Conditions for an energy difference from 2-RDM bounds: 8 electrons in 7 orbitals of nitric acid

Nitric acid (HNO₃, SMILES O[N+](=O)[O-], with its heavy atoms numbered from the left). It lies in the xy plane. Bond lengths in Å: O1–N 1.39; N–O3 1.19; N–O4 1.17. We keep 8 electrons in 7 localized RHF/6-31G* orbitals, and freeze the other 24. Filled in the mean field: 1 = σ(O1–N), 2 = πz(N–O4), 3 = p(O3), 4 = p(O4). Empty: 5 = πz*(O3–N–O4), 6 = σ*(O1–N), 7 = outer p(O4). Outer orbitals lie beyond the valence shells.

H = Σ h_pq E_pq + ½ Σ (pq|rs)(E_pq E_rs − δ_qr E_ps), where E_pq = a_p†a_q + b_p†b_q, and a and b annihilate up and down electrons. Our bounds are for this finite model, defined by these rounded integrals, with h_pq = h_qp, (pq|rs) = (qp|rs) = (rs|pq) and all others zero. Repulsion integrals under 10 were replaced by their mean field. All energies are in millihartree.
h11 = −3953, h22 = −3802, h33 = −3100, h44 = −3733, h55 = −3370, h66 = −3003, h77 = −2094, h13 = 98, h14 = −150, h16 = 377, h17 = 34, h25 = −26, h34 = 59, h36 = −85, h37 = 35, h46 = −38, h47 = 464, h67 = 63
(11|11) = 806, (11|22) = 374, (11|33) = 330, (11|44) = 332, (11|55) = 460, (11|66) = 716, (11|77) = 318, (22|22) = 636, (22|33) = 288, (22|44) = 617, (22|55) = 498, (22|66) = 394, (22|77) = 520, (33|33) = 756, (33|44) = 262, (33|55) = 435, (33|66) = 353, (33|77) = 262, (44|44) = 757, (44|55) = 447, (44|66) = 357, (44|77) = 617, (55|55) = 549, (55|66) = 479, (55|77) = 401, (66|66) = 694, (66|77) = 335, (77|77) = 545
(15|15) = 20, (16|16) = 200, (24|24) = 29, (25|25) = 136, (27|27) = 12, (35|35) = 10, (36|36) = 28, (45|45) = 10, (46|46) = 29, (47|47) = 134, (56|56) = 24, (67|67) = 18
(11|13) = 12, (11|14) = −12, (11|17) = −34, (11|25) = −92, (11|34) = −10, (11|36) = 60, (11|46) = −62, (11|47) = −13, (11|67) = 44, (22|14) = 22, (22|16) = −81, (22|25) = 92, (22|36) = 19, (22|37) = −11, (22|46) = 43, (22|47) = −127, (22|67) = −35, (33|13) = −17, (33|16) = −54, (33|25) = −76, (33|36) = −79, (33|37) = 21, (33|46) = −18, (44|14) = 20, (44|16) = −53, (44|25) = 137, (44|36) = 18, (44|37) = −17, (44|46) = 80, (44|47) = −184, (44|67) = −58, (55|13) = −16, (55|14) = 18, (55|16) = −109, (55|17) = −17, (55|25) = −46, (55|47) = −66, (66|16) = −10, (66|17) = −27, (66|25) = −87, (66|36) = 54, (66|46) = −55, (66|47) = −25, (66|67) = 37, (77|14) = 15, (77|16) = −47, (77|25) = 98, (77|36) = 14, (77|37) = −14, (77|46) = 58, (77|47) = −128, (77|67) = −42
(12|15) = −12, (12|56) = 12, (13|16) = 31, (14|16) = −32, (15|26) = 11, (15|56) = −19, (16|17) = 21, (16|25) = 39, (17|25) = 11, (24|45) = 15, (25|46) = 46, (25|47) = −68, (25|67) = −31, (26|56) = −11, (46|47) = −40, (46|67) = −17, (47|67) = 33

Let Δ be the energy of the lowest doublet with 7 electrons less that of the lowest singlet with 8, which is an ionization energy within these orbitals. The difference of two lower bounds only estimates Δ. A rigorous window takes each lower bound against the other state's upper bound, so its width is the sum of the two gaps. Which conditions narrow it? The variational 2-RDM (two-electron reduced density matrix) lower bound, or bootstrap, is a semidefinite program. Its unknowns are the one- and two-body moments (expectation values), and it minimizes ⟨H⟩ under conditions that the true state meets. The moments that it finds, the minimizer, need not be those of any state. They can be taken real, and averaged over spin rotations and the changes of orbitals' signs that leave H unchanged. For an open shell, averaging over rotations makes the program smaller but the bound weaker. We start with the sum rules ⟨N⟩ = 8, ⟨E_pq N⟩ = 8⟨E_pq⟩ and ⟨S²⟩ = 0 for the singlet, or ⟨N⟩ = 7, ⟨E_pq N⟩ = 7⟨E_pq⟩ and ⟨S²⟩ = ¾ for the doublet, and with ⟨O†O⟩ ≥ 0 for every O that removes two electrons (the P condition), adds two (Q) or moves one (G). At each step we try further conditions, going on to larger ones, up to a limit, if none gains much. We shortlist them by their results, and from that list keep for both states the cheapest that narrows the window at least three quarters as much as the best. Where a cost differs between the states we give the larger.

For orbital 1, say, α1 = a1†a1, β1 = b1†b1, α1′ = 1 − α1, n1 = E11, m1 = 2 − n1, q1 = n1 − 1, S1 is its spin, and s1 and d1 project on single and double occupation. Numbers are computed in floating point unless they are called proved. Proved bounds are rounded outwards. Unproved energies and gains can be off by 1 in their last digit, as we round them so that they add up. Working uses the printed numbers, an expectation value given without working uses the unrounded moments, and a 0 may be a small number rounded.

The upper bounds come from trial states. Their main configurations are given as the number of electrons in each orbital, with their weights rounded down.
With 8 electrons, the lowest singlet eigenvector is at −17530.685, with 2222000 95.7%, 2022200 1.6%, 0222020 0.99%, 2121110 0.35%, 2121101 0.31%, 2122100 0.31%.
With 7 electrons, the lowest doublet eigenvector is at −17027.051, with 2212000 51.6%, 2221000 38.7%, 2112100 3.1%, 2012200 1.5%, 2121100 1.2%, 0212020 0.55%.
They put Δ at 503.634.

Step 1. P, Q and G leave gaps of 4.712 and 17.009. So the difference of the two lower bounds has an error of −12.297, and the window on Δ has width 21.721.

We look at the singlet. We show a few of the moments, rounded, in units of 10⁻⁴. We mostly pick ones that differ a lot from the trial state's, or that a test below depends on.
moment | meaning | trial state | minimizer
m1m2 | holes in σ(O1–N) times holes in πz(N–O4) | 25 | 138
m1n5 | holes in σ(O1–N) times electrons in πz*(O3–N–O4) | 28 | 195
m2n7 | holes in πz(N–O4) times electrons in outer p(O4) | 39 | 118
m4n7 | holes in p(O4) times electrons in outer p(O4) | 135 | 174
n5n6 | electrons in πz*(O3–N–O4) times electrons in σ*(O1–N) | 67 | 186
E74² | a pair from p(O4) to outer p(O4) | −932 | −1150
E52E64 | electrons from πz(N–O4) to πz*(O3–N–O4) and from p(O4) to σ*(O1–N) | −1156 | −1363
Against the trial state, the minimizer changes the terms of H that move no electrons by +5.36. Among the others, it saves most on moving a pair from p(O4) to outer p(O4) (−2.92), then two electrons from πz(N–O4) and p(O4) to πz*(O3–N–O4) and σ*(O1–N) (−1.90), then a pair from πz(N–O4) to πz*(O3–N–O4) (−1.54).
With K = n5 + n6 + n7 electrons excited, ⟨K(K − 1)⟩/⟨K⟩ would be 1 for double excitations alone. It is 1.01 in the trial state and 1.56 in the minimizer, whose excitations come in larger bunches.

To find the numbered tests, we scan thousands of simple inequalities at the minimizer, and pick a few that it breaks, favouring short ones with a large estimated gain.

(1) X = α2′ + β4′ − β7 takes integer values, so X(X − 1) ≥ 0.
⟨½X(X − 1)⟩ = ⟨β7 + α2′β4′ − α2′β7 − β4′β7⟩ = 52 + 20 − 31 − 51 = −10, which is impossible. The trial state gives 10.9. Mixing in 10/20.9 ≈ 48% of the trial state would repair it, so alone it can close at most that much of the gap.

We look at the doublet. The unit is now 10⁻³.
moment | meaning | trial state | minimizer
d5 | πz*(O3–N–O4) doubly occupied | 18 | 28
s3 | p(O3) singly occupied | 580 | 529
S3·S5 | spin correlation of p(O3) and πz*(O3–N–O4) | 1 | 14
E63 | an electron from p(O3) to σ*(O1–N) | −15 | 17
E52² | a pair from πz(N–O4) to πz*(O3–N–O4) | −230 | −282
Against the trial state, the minimizer changes the terms of H that move no electrons by +16.87. Among the others, it saves most on moving a pair from πz(N–O4) to πz*(O3–N–O4) (−7.13), then an electron from p(O3) to σ*(O1–N) (−6.10), then a pair from σ(O1–N) to σ*(O1–N) (−6.08).

(2) X = α2′ + α3 + β5 − β2′ − α5 takes integer values, so X(X − 1) ≥ 0.
⟨½X(X − 1)⟩ = ⟨β2′ + α5 − α2′β2′ + α2′α3 − β2′α3 − α2′α5 + β2′α5 + α2′β5 − β2′β5 − α3α5 + α3β5 − α5β5⟩ = 49 + 52 − 24 + 22 − 26 − 49 + 26 + 26 − 49 − 28 + 19 − 28 = −10, which is impossible. The trial state gives 1.4.

(3) W = S2·S5 − S3·S5 vanishes unless πz*(O3–N–O4) has an unpaired electron. If only orbital 2 has one too, W ≥ −¾, and if only 3 has, W ≥ −¼. If both have, W is 0 in the quartet and ±½√3 in the doublets. So, rounding down, W ≥ −⅞ s5.
⟨⅞ s5 + S2·S5 − S3·S5⟩ = ⅞(49) + (−36) − 14 ≈ −7.1, which is impossible. The trial state gives 6.6.

Erdahl's T1 condition is ⟨O†O + OO†⟩ ≥ 0 for any sum O of products of three annihilators. The three-body terms cancel. T2 is like T1, but for products of a creator followed by two annihilators. T2′ extends T2 by letting each of its two squares add its own single annihilators, on any of the same orbitals, to O. Braces limit O to some orbitals. Three sets in braces give the orbitals for each of O's three factors. Doublet or quartet limits O to that spin. We can ask that a few orbitals have a positive reduced density matrix, with only the electron numbers and spins that the other orbitals can complete. Its higher moments are new unknowns, shared with any other condition on those orbitals.
A condition's cost is its number of Lagrange multipliers: one for an equation or inequality, and r(r + 1)/2 for each spin block with r rows, which makes 3724 for P, Q and G. Its gain is the rise in the bound when we add it and solve again.
To search for good orbitals for a type of condition, we estimate the gains of many choices for one state, solve with up to three of the most promising, and list the best for that state. Other candidates may just take the orbitals of a numbered test. In all we solve with 37 conditions, and list 13. From a long list like this one we also drop some at random, but never the best of all for that state.
condition | cost | singlet's gain | doublet's gain | error | width
(1) alone | 1 | 0.074 | 0.000 | −12.371 | 21.647
T2 on {3}†{2}{5} | 4 | 0.000 | 0.691 | −11.606 | 21.030
density matrix of {3,6} | 15 | 0.000 | 0.472 | −11.825 | 21.249
T2′ on {1,4} | 81 | 0.027 | 0.000 | −12.324 | 21.694
density matrix of {2,4,7} | 105 | 0.140 | 0.169 | −12.268 | 21.412
(2) for every choice of orbitals | 105 | 0.000 | 0.586 | −11.711 | 21.135
density matrix of {2,3,5} | 105 | 0.011 | 1.491 | −10.817 | 20.219
T1 on {2,3,5,6} | 220 | 0.000 | 1.639 | −10.658 | 20.082
doublet T2 on {2,5}†{3,6}{1,2,5} | 300 | 0.015 | 1.352 | −10.960 | 20.354
T1 on {1,2,3,5,6} | 875 | 0.857 | 3.272 | −9.882 | 17.592
T1 on {4,5,6}{1,2,3,6}{1,2,3,5,6} | 1786 | 1.209 | 5.429 | −8.077 | 15.083
quartet T2 on {1,2,3,4,5,6}†{1,3,5,6}{2,3,5,6} | 1830 | 1.663 | 2.917 | −11.043 | 17.141
T2 on {2,3,4,5}†{1,3,6}{1,4,6} | 1896 | 1.166 | 3.729 | −9.734 | 16.826
We keep T1 on {4,5,6}{1,2,3,6}{1,2,3,5,6}, and the gaps become 3.503 and 11.580.

Step 2. The doublet has the larger gap. The unit is now 10⁻⁴.
moment | meaning | trial state | minimizer
q4 | excess electrons in p(O4) | 5664 | 5077
s3 | p(O3) singly occupied | 5795 | 5180
m1n6 | holes in σ(O1–N) times electrons in σ*(O1–N) | 476 | 563
E63 | an electron from p(O3) to σ*(O1–N) | −147 | 98
E52² | a pair from πz(N–O4) to πz*(O3–N–O4) | −2300 | −2682

The negative eigenvalues of the whole T1 matrix, over spin orbitals, add up to −859 in those units, with most weight on products of the orbitals 247 (14%), 136 (13%), 347 (8%) and 126 (7%). Those of T2 add up to −3934, led by 6†36 (6%), 3†16 (4%), 5†16 (4%) and 5†27 (4%).

(4) This tests the amplitude for moving an electron from p(O3) to σ*(O1–N) with the T1 operators u = a1b3a6, v = a1a3b3 and w = a1b3a4, writing (u,v) for ⟨u†v + vu†⟩.
(u,u) = ⟨α1β3α6 + α1′β3′α6′⟩ = ⟨α1′ − α1′β3 − α1′α6 + β3α6⟩ = 171 − 117 − 151 + 116 = 19
(v,v) = ⟨α1α3β3 + α1′α3′β3′⟩ = ⟨α1′ − α1′α3 − α1′β3 + α3β3⟩ = 171 − 116 − 117 + 4749 = 4687
(w,w) = ⟨α1β3α4 + α1′β3′α4′⟩ = ⟨α1′ − α1′β3 − α1′α4 + β3α4⟩ = 171 − 117 − 124 + 4919 = 4849
(u,v) = ⟨a6†a3α1′ − a6†a3β3⟩ = 6 − 326 = −320
(u,w) = ⟨−a6†a4α1′ + a6†a4β3⟩ = −(−6) + 76 = 82
(v,w) = ⟨a4†a3α1′ − a4†a3β3⟩ = −26 − (−2117) = 2091
For O = 20u + 2v − w, (O,O) = 400(19) + 4(4687) + 4849 + 80(−320) − 40(82) − 4(2091) = −6047, which is impossible. The trial state gives 8555.

We solve with 15 conditions, and list 7.
condition | cost | singlet's gain | doublet's gain | error | width
T1 on {1}{3}{3,4,6} | 18 | 0.000 | 0.255 | −7.822 | 14.828
T1 on {1,3,4,6} | 220 | 0.156 | 0.732 | −7.501 | 14.195
doublet T2 on {3,4,6}†{1,6}{3,4,6} | 561 | 0.000 | 0.514 | −7.563 | 14.569
T2′ on {3,4,6} | 606 | 0.000 | 0.388 | −7.689 | 14.695
T1 on {1,3,4,6,7} | 875 | 0.717 | 1.815 | −6.979 | 12.551
density matrix of {1,3,4,6} | 943 | 0.416 | 2.467 | −6.026 | 12.200
doublet T2 on {1,3,4,6}†{2,5}{1,4,6} | 1176 | 0.542 | 0.300 | −8.319 | 14.241
We keep T1 on {1,3,4,6,7}, and the gaps become 2.786 and 9.765.

Step 3. The doublet has the larger gap.
moment | meaning | trial state | minimizer
q4 | excess electrons in p(O4) | 5664 | 4908
s3 | p(O3) singly occupied | 5795 | 5079
s4 | p(O4) singly occupied | 4148 | 4854
E41 | an electron from σ(O1–N) to p(O4) | −29 | 156
E52² | a pair from πz(N–O4) to πz*(O3–N–O4) | −2300 | −2622

We solve with 22 conditions, and list 10.
condition | cost | singlet's gain | doublet's gain | error | width
doublet T2 on {1,3,4,6,7}†{2,5}{4,6,7} | 1830 | 0.548 | 0.386 | −7.141 | 11.617
T1 on {1,2,5}{1,2,4,5,6}{2,4,5,6,7} | 1960 | 1.018 | 0.378 | −7.619 | 11.155
T1 on {2,3,4,5,6,7} | 2695 | 0.846 | 0.765 | −7.060 | 10.940
T2′ on {3,4,6,7} | 2928 | 0.118 | 0.791 | −6.306 | 11.642
quartet T2 on {1,3,4,5,6,7}†{1,3,5,6,7}{2,3,5,6,7} | 4095 | 0.662 | 0.827 | −6.814 | 11.062
doublet T2 on {2,4,5,7}†{2,3,4,5}{2,3,4,5,7} | 4656 | 0.131 | 0.347 | −6.763 | 12.073
all of T1 | 6958 | 1.453 | 2.102 | −6.330 | 8.996
T2′ on {1,3,4,6,7} | 10455 | 0.482 | 2.176 | −5.285 | 9.893
T2 on {1,4,5,6,7}†{1,2,5,7}{2,4,5,6} | 12015 | 1.120 | 0.865 | −7.234 | 10.566
doublet T2 on {2,3,4,5,6,7}†{2,5,6}{1,2,4,5,7} | 12246 | 0.925 | 0.593 | −7.311 | 11.033
We keep all of T1, and the gaps become 1.333 and 7.663.

In one more step we find no promising test that differs much from the earlier ones. We solve with 4 conditions, but the one that we would keep narrows the window by only 14%. We stop without it.

For comparison, P, Q and G would leave 0.101 and 0.977 with all of T2′ at a cost of 74781.

For the member of the multiplet with Sz = S, which S₊ annihilates, instead of the average over rotations, P, Q and G alone would cost 10675 and leave an energy gap of 9.765 for the doublet.

For the conditions that we kept, the Lagrange multipliers write H as a constant plus terms with nonnegative expectation values (a sum-of-squares certificate, too long to print). Rounding them and the trial states, checking in exact arithmetic and rounding the result outwards proves −17532.019 ≤ E(singlet) ≤ −17530.685 and −17034.715 ≤ E(doublet) ≤ −17027.051.
So 495.970 ≤ Δ ≤ 504.968.